Temple's bound for H₄³⁺ as a piece of the face-centred cubic lattice

Nuclei 1–4, each of charge 1, are fixed at (0,0,0), (0,1,1), (1,0,1) and (2,1,1), in units of 2.5/√2. An electron in ℝ³, at distances r₁, …, r₄ from them, has H = −½Δ − 1/r₁ − 1/r₂ − 1/r₃ − 1/r₄ in atomic units. We enclose its ground energy E from a trial function's mean ⟨H⟩ and variance σ².

Bounds are rounded outwards (lower ones down, upper ones up), and gaps come from the printed numbers. Each basis's ⟨H⟩ and Eckart's numerator are rounded up, and ρ and Eckart's denominator down.

The point group is C₁, and no two sites are equivalent. The distances, which the sums use unrounded, are
site | to 1 | to 2 | to 3 | to 4 | others' charge/distance, summed | ⟨H⟩ in its 1s orbital
1 | 0 | 2.5 | 2.5 | 4.33 | 1.03 | −1.51
2 | 2.5 | 0 | 2.5 | 3.54 | 1.08 | −1.56
3 | 2.5 | 2.5 | 0 | 2.5 | 1.20 | −1.67
4 | 4.33 | 3.54 | 2.5 | 0 | 0.914 | −1.40

If ρ is at most the next level, then ⟨(H−E)(H−ρ)⟩ ≥ 0, so E ≥ ⟨H⟩ − σ²/(ρ − ⟨H⟩) once ⟨H⟩ < ρ. Birman–Schwinger with N Sturmian shells on each of the 4 sites and a bounded tail certifies these floors under the first three levels:
N | lowest | second | third | time
2 | −2.16 | −2.03 | −1.97 | 20 ms
4 | −1.87 | −1.54 | −1.44 | 40 ms
6 | −1.84 | −1.49 | −1.38 | 0.1 s
8 | −1.84 | −1.48 | −1.37 | 0.7 s
9 | −1.831 | −1.476 | −1.359 | 1.7 s
So take ρ = −1.48.

As a first trial function u, add up
6e^(−r₁²);
e^(−0.12r₂²) + 7e^(−r₂²);
2e^(−0.12r₃²) + 10e^(−r₃²);
3e^(−r₄²).
With T = −½Δ and V = T − H, normalized u has ⟨T⟩ = 0.547, ⟨V⟩ = 2.258, ‖Tu‖² = 1.120, 2⟨Tu,Vu⟩ = 3.752 and ⟨V²⟩ = 6.154. So ⟨H⟩ is in [−1.711, −1.710] and σ² = ‖Hu‖² − ⟨H⟩² ≈ 1.120 − 3.752 + 6.154 − 2.926, from unrounded integrals, is at most 0.598, which gives E ≥ −1.711 − 0.598/0.23 ≥ −4.32.

Now give each site Gaussians with exponents 0.025×2.5ʲ, j = 0–31 for s, 1–10 for p, 1–6 for d and 2–4 for f; the interval integrals take 4.7 s. Temple uses the Ritz vector, and Lehmann's bound is Temple's maximized over the basis, which grows in j or in angular momentum, whichever gives the smaller σ². The split is the percentage of σ² within 0.12 of a site, from 0.12 to 1.2, and beyond 1.2 (uncertified).
basis | size | ⟨H⟩ | σ² ≤ | split | Temple | Lehmann | its gap/(−E)
s, j≤3 | 16 | −1.746 | 0.383 | 35/52/13 | −3.19 | −3.06 | 72%
s, j≤6 | 28 | −1.792 | 0.261 | 73/18/9 | −2.63 | −2.51 | 39%
s, j≤10 | 44 | −1.794 | 0.0913 | 48/25/27 | −2.09 | −2.06 | 15%
sp, j≤10 | 164 | −1.825 | 0.0431 | 92/4/4 | −1.95 | −1.95 | 6.8%
sp, j≤15 | 184 | −1.8256 | 0.00734 | 57/20/23 | −1.847 | −1.846 | 1.1%
sp, j≤20 | 204 | −1.82561 | 0.00361 | 13/41/46 | −1.8361 | −1.8350 | 0.51%
spd, j≤20 | 324 | −1.82660 | 0.000662 | 65/20/15 | −1.8286 | −1.8284 | 0.099%
spd, j≤25 | 344 | −1.826608 | 0.000290 | 21/44/35 | −1.82745 | −1.82726 | 0.036%
spdf, j≤25 | 428 | −1.826636 | 8.15×10⁻⁵ | 60/23/17 | −1.82688 | −1.82683 | 0.011%
spdf, j≤31 | 452 | −1.8266365 | 4.11×10⁻⁵ | 21/45/34 | −1.826756 | −1.826708 | 0.0039%
In the last row Temple's bound is 4.11×10⁻⁵/0.347 ≈ 0.00012 under ⟨H⟩, and beats the Sturmian floor −1.831.

Raising the top exponent from 238 to 23283 divides σ² by 5.9 and lifts Temple's bound by 0.10, while the unrounded ⟨H⟩ moves by 6×10⁻⁶. A missing cusp costs variance in proportion to (charge × ψ)² at the site. The best ψ has |ψ| = 0.25 at {1}, |ψ| = 0.30 at {2}, |ψ| = 0.43 at {3} and |ψ| = 0.13 at {4}, which, counting every site, predicts shares of 18%, 25%, 52% and 5%; within 0.12 of the sites, the row sp, j≤10 has 18%, 25%, 52% and 5% (rounded to total 100%).

Leaving out some of the 452 functions moves the two unrounded bounds as follows:
left out | ⟨H⟩ rises by | Lehmann falls by
j>10 | 6.2×10⁻⁶ | 0.11
exponents up to 0.0625 | 5.2×10⁻⁷ | 3.9×10⁻⁶
p | 0.0039 | 0.027
d | 0.00068 | 0.0053
f | 2.8×10⁻⁵ | 0.00044
those on {1} | 0.0095 | 0.0087
those on {2} | 0.014 | 0.016
those on {3} | 0.028 | 0.040
those on {4} | 0.0028 | 0.0021

The second level's floor from N = 2, −2.03, is under E itself and can't serve as ρ. With ρ = −1.54 from N = 4, Temple's last gap would be 0.00014 in place of 0.00012. Lehmann's method with two levels under ρ = −1.36 gives E ≥ −1.826690. Its floor for the second level, with the second Ritz value, puts that level in [−1.46847, −1.46829], which is [0.35816, 0.35840] above E. By Eckart's inequality, at most (⟨H⟩ − E)/(ρ − E) ≤ 5.4×10⁻⁵/0.346 ≤ 0.00016 of the last Ritz vector's squared norm lies outside the true state. Altogether −1.82669 ≤ E ≤ −1.8266365.